A correlation in the Ising model with couplings of both signs on the medial martini lattice with two types of bond

The infinite medial martini lattice has sites A to F in each cell (x,y). With a bare letter meaning cell 0, the bonds of type 1 are the translates of A–B, A–C, B–C, B–D, B–E, C–D, C–F, D–E and D–F; those of type 2 are the translates of A–E(1,−1), A–F(0,−1) and E–F(−1,0). Each site has a spin + or −, and δᵢⱼ is 1 for equal spins and 0 otherwise. The Boltzmann weight has a factor (5/3)^δᵢⱼ for each bond of type 1 and (3/5)^δᵢⱼ for each bond of type 2. Up to a shift of the energy's zero, that is H = −ΣJσᵢσⱼ with βJ₁ = 0.255 and βJ₂ = −0.255. Bound ⟨δᵢⱼ⟩ on sites D and E, averaged over the lattice's symmetries, in any periodic Gibbs state.

Bounds are rounded outwards (lower ones down, upper ones up), and the gaps between them come from the printed numbers.

Averaging over lattice symmetries and reversing all spins keeps a state Gibbs. In a Gibbs state any finite set of free sites has Boltzmann probabilities given its boundary (the Dobrushin–Lanford–Ruelle equations), but the boundary's distribution is unknown. So any quantity's average lies between its least and greatest conditional mean, and terms that average to zero by symmetry may be added to it first. The tables give these conditional means, with one boundary state for each distinct row of means, and in each ⟨X⟩ is the wanted average.

Let site 0 = A be free, with the boundary 1 = B, 2 = C, 3 = E(1,−1), 4 = F(0,−1). Take X = (δ₀₁ + δ₀₂)/2, Y = (δ₀₃ + δ₀₄)/2 and V = δ₃₄. By symmetry ⟨Y⟩ = ⟨V⟩.
boundary | odds +:− | X | Y | V | X + (1/9)(Y − V)
++++ | 1:1 | 1/2 | 1/2 | 1 | 0.444
+++− | 25:9 | 25/34 | 1/2 | 0 | 121/153
++−− | 625:81 | 625/706 | 81/706 | 1 | 0.787
+−++ | 9:25 | 1/2 | 9/34 | 1 | 0.418
+−+− | 1:1 | 1/2 | 1/2 | 0 | 0.556
X is least at ++++, +−++ and +−+−, so ⟨X⟩ ≥ 1/2. X + (1/9)(Y − V) is greatest at +++−, so ⟨X⟩ ≤ 121/153.

Let sites 0 = A and 1 = B be free, with the boundary 2 = C, 3 = E(1,−1), 4 = F(0,−1), 5 = D, 6 = E. Take X = δ₀₁, Y = δ₀₃, V = δ₃₄ and W = δ₅₆. By symmetry ⟨Y⟩ = ⟨V⟩ and ⟨X⟩ = ⟨W⟩.
boundary | odds ++:+−:−+:−− | X | Y | V | W | X − (1/23)(Y − V) − (1/20)(X − W) | X + (3/43)(Y − V) + (2/41)(X − W)
+++++ | 625:81:625:225 | 425/778 | 353/778 | 1 | 1 | 0.593 | 0.486
++++− | 25:9:25:25 | 25/42 | 17/42 | 1 | 0 | 0.591 | 0.583
+++−− | 9:9:9:25 | 17/26 | 9/26 | 1 | 1 | 0.700 | 0.591
++−++ | 625:81:225:81 | 353/506 | 353/506 | 0 | 1 | 0.682 | 0.7316
++−+− | 25:9:9:9 | 17/26 | 17/26 | 0 | 0 | 0.593 | 0.731
++−−− | 25:25:9:25 | 25/42 | 25/42 | 0 | 1 | 3797/6440 | 0.617
+−+++ | 625:81:225:81 | 353/506 | 153/506 | 0 | 1 | 0.700 | 0.704
+−++− | 25:9:9:9 | 17/26 | 9/26 | 0 | 0 | 0.606 | 0.710
+−+−− | 25:25:9:25 | 25/42 | 17/42 | 0 | 1 | 0.598 | 0.604
+−−++ | 15625:2025:2025:729 | 0.8015 | 0.1350 | 1 | 1 | 0.849 | 0.731
+−−+− | 625:225:81:81 | 353/506 | 81/506 | 1 | 0 | 0.699 | 0.673
+−−−− | 625:625:81:225 | 425/778 | 153/778 | 1 | 1 | 0.604 | 0.468
X − (1/23)(Y − V) − (1/20)(X − W) is least at ++−−−, so ⟨X⟩ ≥ 3797/6440. X + (3/43)(Y − V) + (2/41)(X − W) is greatest at ++−++, so ⟨X⟩ ≤ 0.7316.

Let sites 0 = A, 1 = B and 2 = C be free, with the boundary 3 = E(1,−1), 4 = F(0,−1), 5 = D, 6 = E, 7 = F. Take X = (δ₀₁ + δ₀₂)/2, Y = (δ₀₃ + δ₀₄)/2, V = δ₃₄ and W = (δ₁₆ + δ₂₇)/2. By symmetry ⟨Y⟩ = ⟨V⟩ and ⟨X⟩ = ⟨W⟩.
boundary | X | Y | V | W | X − (1/35)(Y − V) − (5/22)(X − W) | X + (2/25)(Y − V) + (1/12)(X − W)
+++++ | 425/778 | 0.386 | 1 | 25/34 | 0.607 | 0.481
++++− | 457/778 | 253/778 | 1 | 457/778 | 0.607 | 0.533
+++−− | 17/26 | 9/34 | 1 | 253/442 | 0.656 | 0.602
++−++ | 17/26 | 9/34 | 1 | 189/442 | 0.623 | 0.614
++−+− | 0.712 | 0.212 | 1 | 0.576 | 0.704 | 0.660
++−−− | 281/362 | 0.171 | 1 | 0.829 | 0.812 | 0.706
+−+++ | 0.6759 | 1/2 | 0 | 0.7881 | 0.687 | 0.7066
+−++− | 17/26 | 1/2 | 0 | 257/442 | 0.623 | 0.700
+−+−− | 17/26 | 1/2 | 0 | 1/2 | 3026/5005 | 53/75
X − (1/35)(Y − V) − (5/22)(X − W) is least at +−+−−, so ⟨X⟩ ≥ 3026/5005. X + (2/25)(Y − V) + (1/12)(X − W) is greatest at +−+−−, so ⟨X⟩ ≤ 53/75.

Using every such identity gives a linear program for the boundary states' probabilities. Each row below adds one set of free sites, which replaces any that it contains. Gaps are relative to |⟨δᵢⱼ⟩ − 1/2|, the distance from random states, which is 0.163 at the last row's midpoint.
region added | unknowns | ⟨δᵢⱼ⟩ ≥ | ⟨δᵢⱼ⟩ ≤ | gap | time
each single site | 12 | 0.500 | 0.737 | 145% | 0.01 s
B, C | 12 | 0.536 | 0.728 | 118% | <0.01 s
A, B | 22 | 0.617 | 0.697 | 49% | 0.01 s
E(1,−1), A | 32 | 0.617 | 0.695 | 48% | 0.02 s
B, C, D | 28 | 0.617 | 0.695 | 48% | 0.02 s
A, B, C | 22 | 0.617 | 0.695 | 48% | 0.02 s
A, B, C, D | 16 | 0.617 | 0.695 | 48% | 0.01 s
A, B, C, D, E | 20 | 0.649 | 0.682 | 20% | 0.01 s
A, B, C, D, E, F | 20 | 0.653 | 0.682 | 18% | 0.01 s
B(0,−1), C(0,−1), D(0,−1), F(0,−1), A, B, C | 42 | 0.654 | 0.672 | 11% | 0.04 s

In row 10, the range is [0.619, 0.718] from one region and its own symmetries alone, the same with identities between single sites and [0.654, 0.672] with those between pairs. With the weight (5/3)^(δᵢⱼ) changed to w^(δᵢⱼ), row 10 gives [0.549, 0.551] at w = 6/5, [0.582, 0.585] at w = 4/3, [0.799, 0.837] at w = 5/2 and [0.916, 0.941] at w = 4.